Solvable potentials from below for a three-term power-law potential on the half-line

(a) A particle on the half-line x > 0, with ψ(0) = 0, has H = −d²/dx² + V with V = 4x − 2/x + 2/x² (ħ²/2m = 1). E₀ < E₁ < … are its levels. Bound the first levels from below, each by its own solvable potential, and enclose the spacing E₁ − E₀.
(b) As in (a), with V = 4x − 4/x + 2/x².
(c) As in (a), with V = 4x − 6/x + 2/x².

Bounds are rounded outwards (lower ones down, upper ones up). Percentages and bounds on E₁ − E₀ come from the rounded numbers as printed.

(a) Writing ψ = xf(x) makes f a radial function in 3 dimensions, with ∇²f = f″ + 2f′/x and weight x².

By the min–max principle, V ≥ V₀ + C everywhere puts each level at least C above the matching level of V₀. The best V₀ can differ for each n.

Level n = 0. The Kratzer potential V₀ = 2/x² − 8/x has levels eₙ = −16/(n + 2)². Since
  x(V − V₀ − 39/4) = 4x² − 39x/4 + 6 = 4(x − 39/32)² + 15/256 ≥ 0
min–max gives E₀ ≥ −4 + 39/4 = 23/4.

Level n = 1. The Kratzer potential V₀ = 2/x² − 12/x has levels eₙ = −36/(n + 2)². Since
  x(V − V₀ − 63/5) = 4x² − 63x/5 + 10 = 4(x − 63/40)² + 31/400 ≥ 0
min–max gives E₁ ≥ −4 + 63/5 = 43/5.

Level n = 2. The Kratzer potential V₀ = 2/x² − 16/x has levels eₙ = −64/(n + 2)². Since
  x(V − V₀ − 89/6) = 4x² − 89x/6 + 14 = 4(x − 89/48)² + 143/576 ≥ 0
min–max gives E₂ ≥ −4 + 89/6 = 65/6.

Upper bounds. The eigenvalues of H on any two-dimensional subspace, its Ritz values, lie above E₀ and E₁ in turn. Take φ = x³ e^(−3x) and the orthogonal χ = (x − 3/2)φ. Matrix elements are taken as (g, Hh) = ∫(g′h′ + Vgh). Averaging over the normalized φ², ⟨xⁿ⁺¹⟩/⟨xⁿ⟩ = (n + 9)/6, so ⟨1/x²⟩ = 9/14, ⟨1/x⟩ = 3/4, ⟨x⟩ = 3/2, ⟨x²⟩ = 5/2 and ⟨x³⟩ = 55/12. Then
  (φ, Hφ) = ⟨4x + 9 − 20/x + 11/x²⟩ = 6 + 9 − 15 + 99/14 = 99/14
  (φ, Hχ) = ⟨4x² + 3x − 73/2 + 44/x − 33/(2x²)⟩ = 10 + 9/2 − 73/2 + 33 − 297/28 = 11/28
  (χ, Hχ) = ⟨4x³ − 3x² − 44x + 429/4 − 87/x + 99/(4x²)⟩ = 55/3 − 15/2 − 66 + 429/4 − 261/4 + 891/56 = 461/168
  ‖χ‖² = ⟨x² − 3x + 9/4⟩ = 5/2 − 9/2 + 9/4 = 1/4
The Ritz values solve (E − 99/14)(E − 461/42) = 121/196, so E₀ ≤ 379/42 − √((41/21)² + 121/196) < 7.0 and E₁ ≤ 379/42 + √((41/21)² + 121/196) < 11.2.

So 5.7 ≤ E₀ ≤ 7.0 and 8.6 ≤ E₁ ≤ 11.2, which gives 1.6 ≤ E₁ − E₀ ≤ 5.5. Numerically (not certified) the levels are 6.75, 10.96 and 14.49, so the lower bounds 5.7, 8.6 and 10.8 miss by 25%, 56% and 88% of the first spacing.

(b) Level n = 0. The Kratzer potential V₀ = 2/x² − 8/x has levels eₙ = −16/(n + 2)². Since
  x(V − V₀ − 8) = 4x² − 8x + 4 = 4(x − 1)² ≥ 0
min–max gives E₀ ≥ −4 + 8 = 4.

Level n = 1. The Kratzer potential V₀ = 2/x² − 12/x has levels eₙ = −36/(n + 2)². Since
  x(V − V₀ − 56/5) = 4x² − 56x/5 + 8 = 4(x − 7/5)² + 4/25 ≥ 0
min–max gives E₁ ≥ −4 + 56/5 = 36/5.

Level n = 2. The Kratzer potential V₀ = 2/x² − 16/x has levels eₙ = −64/(n + 2)². Since
  x(V − V₀ − 83/6) = 4x² − 83x/6 + 12 = 4(x − 83/48)² + 23/576 ≥ 0
min–max gives E₂ ≥ −4 + 83/6 = 59/6.

Upper bounds. Take φ = x^(5/2) e^(−3x) and the orthogonal χ = (x − 4/3)φ. Averaging over the normalized φ², ⟨xⁿ⁺¹⟩/⟨xⁿ⟩ = (n + 8)/6, so ⟨1/x²⟩ = 6/7, ⟨1/x⟩ = 6/7, ⟨x⟩ = 4/3, ⟨x²⟩ = 2 and ⟨x³⟩ = 10/3. Then
  (φ, Hφ) = ⟨4x + 9 − 19/x + 33/(4x²)⟩ = 16/3 + 9 − 114/7 + 99/14 = 215/42
  (φ, Hχ) = ⟨4x² + 11x/3 − 34 + 433/(12x) − 11/x²⟩ = 8 + 44/9 − 34 + 433/14 − 66/7 = 7/18
  (χ, Hχ) = ⟨4x³ − 5x²/3 − 377x/9 + 1067/12 − 562/(9x) + 44/(3x²)⟩ = 40/3 − 10/3 − 1508/27 + 1067/12 − 1124/21 + 88/7 = 1597/756
  ‖χ‖² = ⟨x² − 8x/3 + 16/9⟩ = 2 − 32/9 + 16/9 = 2/9
The Ritz values solve (E − 215/42)(E − 1597/168) = 49/72, so E₀ ≤ 117/16 − √((737/336)² + 49/72) < 4.97 and E₁ ≤ 117/16 + √((737/336)² + 49/72) < 9.66.

So 4.00 ≤ E₀ ≤ 4.97 and 7.20 ≤ E₁ ≤ 9.66, which gives 2.23 ≤ E₁ − E₀ ≤ 5.66. Numerically (not certified) the levels are 4.812, 9.507 and 13.287, so the lower bounds 4.00, 7.20 and 9.83 miss by 17%, 49% and 74% of the first spacing.

(c) Level n = 0. The Kratzer potential V₀ = 2/x² − 28/(3x) has levels eₙ = −196/(9(n + 2)²). Since
  x(V − V₀ − 29/4) = 4x² − 29x/4 + 10/3 = 4(x − 29/32)² + 37/768 ≥ 0
min–max gives E₀ ≥ −49/9 + 29/4 = 65/36.

Level n = 1. The Kratzer potential V₀ = 2/x² − 12/x has levels eₙ = −36/(n + 2)². Since
  x(V − V₀ − 39/4) = 4x² − 39x/4 + 6 = 4(x − 39/32)² + 15/256 ≥ 0
min–max gives E₁ ≥ −4 + 39/4 = 23/4.

Level n = 2. The Kratzer potential V₀ = 2/x² − 20/x has levels eₙ = −100/(n + 2)². Since
  x(V − V₀ − 89/6) = 4x² − 89x/6 + 14 = 4(x − 89/48)² + 143/576 ≥ 0
min–max gives E₂ ≥ −25/4 + 89/6 = 103/12.

Upper bounds. Take φ = x² e^(−3x) and the orthogonal χ = (x − 7/6)φ. Averaging over the normalized φ², ⟨xⁿ⁺¹⟩/⟨xⁿ⟩ = (n + 7)/6, so ⟨1/x²⟩ = 6/5, ⟨1/x⟩ = 1, ⟨x⟩ = 7/6, ⟨x²⟩ = 14/9 and ⟨x³⟩ = 7/3. Then
  (φ, Hφ) = ⟨4x + 9 − 18/x + 6/x²⟩ = 14/3 + 9 − 18 + 36/5 = 43/15
  (φ, Hχ) = ⟨4x² + 13x/3 − 63/2 + 29/x − 7/x²⟩ = 56/9 + 91/18 − 63/2 + 29 − 42/5 = 17/45
  (χ, Hχ) = ⟨4x³ − x²/3 − 356x/9 + 289/4 − 259/(6x) + 49/(6x²)⟩ = 28/3 − 14/27 − 1246/27 + 289/4 − 259/6 + 49/5 = 31/20
  ‖χ‖² = ⟨x² − 7x/3 + 49/36⟩ = 14/9 − 49/18 + 49/36 = 7/36
The Ritz values solve (E − 43/15)(E − 279/35) = 1156/1575, so E₀ ≤ 569/105 − √((268/105)² + 1156/1575) < 2.73 and E₁ ≤ 569/105 + √((268/105)² + 1156/1575) < 8.12.

So 1.80 ≤ E₀ ≤ 2.73 and 5.75 ≤ E₁ ≤ 8.12, which gives 3.02 ≤ E₁ − E₀ ≤ 6.32. Numerically (not certified) the levels are 2.617, 7.952 and 12.021, so the lower bounds 1.80, 5.75 and 8.58 miss by 15%, 41% and 64% of the first spacing.